Order of two Bloch levels at Γ in a body-centred cubic lattice with space group Im3̄m

A particle in the infinite continuum has H = −∇² + V, with

V = 2 C₁ − 0.6 C₂
C₁ = cos 2x cos y cos z + cyclic
C₂ = cos 3x cos y + cos 3x cos z + cyclic

Lengths are in units of a/2π and energies of (2πħ/a)²/2m, for a cube of side a. Reciprocal vectors G = (h, j, l) have integer entries with h + j + l even, and |G|² = h² + j² + l².

At Bloch vector k = (0, 0, 0), sector A is even under (x, y, z) → (x, z, y) and (x, y, −z), and odd under (−x, y, z). Sector B is even under (x, y, −z) and (−y, −x, z), and odd under (x, −y, z). Bound their lowest levels, E_A and E_B, and Δ = E_B − E_A. “+ cyclic” adds the two images, under x → y → z → x, of all the terms before it in its sum.

Bounds are rounded outwards (lower ones down, upper ones up), and each term in a sum's upper bound is rounded up. Percentages and bounds on Δ come from the printed numbers.

Term by term V ≥ −(2×3 + 0.6×6) = −9.6, and subdividing the cell proves V ≥ v = −4.84.

Sector A has symmetrized waves of kinetic energy 2, 4, 6, …, of which 16 are needed.

function | kinetic energy t | mean square
f₁ = sin x cos y + sin x cos z | 2 | 1/2
f₂ = sin 2x | 4 | 1/2
f₃ = sin 2x cos y cos z | 6 | 1/8
f₄ = sin x cos 2y cos z + sin x cos y cos 2z | 6 | 1/4
f₅ = sin 2x cos 2y + sin 2x cos 2z | 8 | 1/2
f₆ = sin 3x cos y + sin 3x cos z | 10 | 1/2
f₇ = sin x cos 3y + sin x cos 3z | 10 | 1/2
f₈ = sin 2x cos 2y cos 2z | 12 | 1/8
f₉ = sin 3x cos 2y cos z + sin 3x cos y cos 2z | 14 | 1/4
f₁₀ = sin 2x cos 3y cos z + sin 2x cos y cos 3z | 14 | 1/4
f₁₁ = sin x cos 3y cos 2z + sin x cos 2y cos 3z | 14 | 1/4
f₁₂ = sin 4x | 16 | 1/2
f₁₃ = sin 4x cos y cos z | 18 | 1/8
f₁₄ = sin x cos 4y cos z + sin x cos y cos 4z | 18 | 1/4
f₁₅ = sin 4x cos 2y + sin 4x cos 2z | 20 | 1/2
f₁₆ = sin 2x cos 4y + sin 2x cos 4z | 20 | 1/2

C₁f₁ = −(1/4) f₁ + (1/2) f₃ − (1/4) f₄ + (1/4) f₅ + (1/4) f₆ + (1/2) f₈ + (1/4) f₉ + (1/4) f₁₀
C₂f₁ = −(1/2) f₂ − f₃ + (1/2) f₄ + (1/2) f₇ + (1/2) f₁₀ + (1/2) f₁₁ + (1/2) f₁₂ + f₁₃ + (1/2) f₁₄ + (1/4) f₁₅ + (1/4) f₁₆
Vf₁ = −0.5 f₁ + 0.3 f₂ + 1.6 f₃ − 0.8 f₄ + 0.5 f₅ + 0.5 f₆ − 0.3 f₇ + f₈ + 0.5 f₉ + 0.2 f₁₀ − 0.3 f₁₁ − 0.3 f₁₂ − 0.6 f₁₃ − 0.3 f₁₄ − 0.15 f₁₅ − 0.15 f₁₆

So f₁ has energy θ = 2 − 0.5 = 1.5, and squared couplings (after normalization) w₂ = 0.3² = 0.09, w₃ = 1.6²/4 = 0.64, w₄ = 0.8²/2 = 0.32, w₅ = 0.5² = 0.25, w₆ = 0.5² = 0.25, w₇ = 0.3² = 0.09, w₈ = 1²/4 = 0.25, w₉ = 0.5²/2 = 0.125, w₁₀ = 0.2²/2 = 0.02, w₁₁ = 0.3²/2 = 0.045, w₁₂ = 0.3² = 0.09, w₁₃ = 0.6²/4 = 0.09, w₁₄ = 0.3²/2 = 0.045, w₁₅ = 0.15² = 0.0225 and w₁₆ = 0.15² = 0.0225. W = V − v is nonnegative with mean 4.34 in f₁, so Cauchy–Schwarz gives W ≥ |Wf₁⟩⟨Wf₁|/⟨f₁, Wf₁⟩ (Aronszajn). This rank-one term lifts the lowest level of −∇² + v from −2.84 to at least E, for any E between that and the next level, −0.84, at which Σ w/(t + v − E) ≤ 4.34²/(E + 2.84) − 4.34. At E = −0.86 the left side is 0.09/0.02 + 0.96/2.02 + 0.25/4.02 + 0.34/6.02 + 0.25/8.02 + 0.19/10.02 + 0.09/12.02 + 0.135/14.02 + 0.045/16.02 ≤ 4.500 + 0.476 + 0.063 + 0.057 + 0.032 + 0.019 + 0.008 + 0.010 + 0.003 = 5.168 and the right is at least 5.172, so E_A ≥ −0.86. V averages 0 in f₃, so f₁ + u f₃ has energy (1.5 + 0.8 u + 1.5 u²)/(1 + 0.25 u²), and u = −0.34 gives E_A ≤ 1.37.

Sector B starts at t = 2, 6, 6, …, of which eight are needed.

function | t | mean square
g₁ = sin x sin y | 2 | 1/4
g₂ = sin 2x sin y cos z + sin x sin 2y cos z | 6 | 1/4
g₃ = sin 2x sin 2y | 8 | 1/4
g₄ = sin 2x sin 2y cos 2z | 12 | 1/8
g₅ = sin 3x sin 2y cos z + sin 2x sin 3y cos z | 14 | 1/4
g₆ = sin 2x sin y cos 3z + sin x sin 2y cos 3z | 14 | 1/4
g₇ = sin 4x sin y cos z + sin x sin 4y cos z | 18 | 1/4
g₈ = sin 4x sin 2y + sin 2x sin 4y | 20 | 1/2

C₁g₁ = −(1/4) g₂ + (1/4) g₄ + (1/4) g₅
C₂g₁ = −(1/2) g₂ − (1/2) g₃ + (1/2) g₆ + (1/2) g₇ + (1/4) g₈
Vg₁ = −0.2 g₂ + 0.3 g₃ + 0.5 g₄ + 0.5 g₅ − 0.3 g₆ − 0.3 g₇ − 0.15 g₈

Here θ = 2, and w₂ = 0.2² = 0.04, w₃ = 0.3² = 0.09, w₄ = 0.5²/2 = 0.125, w₅ = 0.5² = 0.25, w₆ = 0.3² = 0.09, w₇ = 0.3² = 0.09 and w₈ = 0.15²×2 = 0.045. Now W has mean 4.84, and E = 1.11 lies between −2.84 and 1.16. The sum is 0.04/0.05 + 0.09/2.05 + 0.125/6.05 + 0.34/8.05 + 0.09/12.05 + 0.045/14.05 ≤ 0.800 + 0.044 + 0.021 + 0.043 + 0.008 + 0.004 = 0.920, against 4.84²/3.95 − 4.84 ≥ 1.09, so E_B ≥ 1.11. V averages 0.25 in g₅, so g₁ + u g₅ has energy (2 + u + 14.25 u²)/(1 + u²), and u = −0.041 gives E_B ≤ 1.98.

So far −0.26 ≤ Δ ≤ 2.84, which leaves the order open. Now let P project on a sector's n functions of least kinetic energy, listed above or not. Ritz's upper bound ignores the rest. Schur's lower bound keeps the couplings to them, but lowers V to −4.84 among them. Aronszajn's lowers W = V + 4.84 ≥ 0 to WP(PWP)⁻¹PW, and also bounds the second level, which Temple's inequality needs.

sector | n | Ritz (upper) | Schur | Aronszajn | Temple | (upper − best lower)/splitting | time
A | 1 | 1.50 | −0.90 | −0.86 | no bound | 264% | 4 ms
A | 4 | 1.22 | 0.83 | 0.88 | 0.40 | 38% | 4 ms
A | 11 | 1.065 | 1.013 | 1.016 | 0.829 | 5.5% | 5 ms
A | 26 | 1.02793 | 1.02721 | 1.02723 | 1.02067 | 0.078% | 6 ms
A | 59 | 1.0273133 | 1.0273062 | 1.0273063 | 1.0271837 | 0.00078% | 12 ms
B | 1 | 2.00 | 1.10 | 1.11 | no bound | 99.7% | 4 ms
B | 3 | 2.00 | 1.82 | 1.83 | 1.40 | 19% | 4 ms
B | 9 | 1.932 | 1.915 | 1.915 | 1.879 | 1.9% | 4 ms
B | 21 | 1.92010 | 1.91987 | 1.91987 | 1.91847 | 0.026% | 5 ms
B | 50 | 1.9199043 | 1.9199025 | 1.9199025 | 1.9198825 | 0.00020% | 10 ms

Hence 0.8925892 ≤ Δ ≤ 0.8925980, and A is lower. Among all the levels at this k (uncertified), E_A is shared by bands 4 to 6 and E_B is shared by bands 7 to 9.

First-order perturbation theory gives Δ = 0.5. Second order gives 1.5 − 0.09/2 − 0.96/4 − 0.25/6 − 0.34/8 − 0.25/10 − 0.19/12 − 0.09/14 − 0.135/16 − 0.045/18 ≈ 1.07263 for A, which is provably too high, by about 5.1% of |Δ|. For B it gives 2 − 0.04/4 − 0.09/6 − 0.125/10 − 0.34/12 − 0.09/16 − 0.045/18 ≈ 1.92604, which is provably too high, by about 0.69% of |Δ|.

Against E_A ≈ 1.0273, at n = 11 the Ritz value, 1.0645, is 0.0372 too high and the Schur bound, 1.0139, is 0.0134 too low. The omitted part of the state has mean kinetic energy 18 and mean potential −0.7 (uncertified), where the bound assumes −4.84. Giving every omitted function the least of their kinetic energies, 16, makes the Schur bound 1.0031, which multiplies its error by 1.8. Using the floor −9.6 instead makes the Schur bound 0.9795, which multiplies its error by 3.6.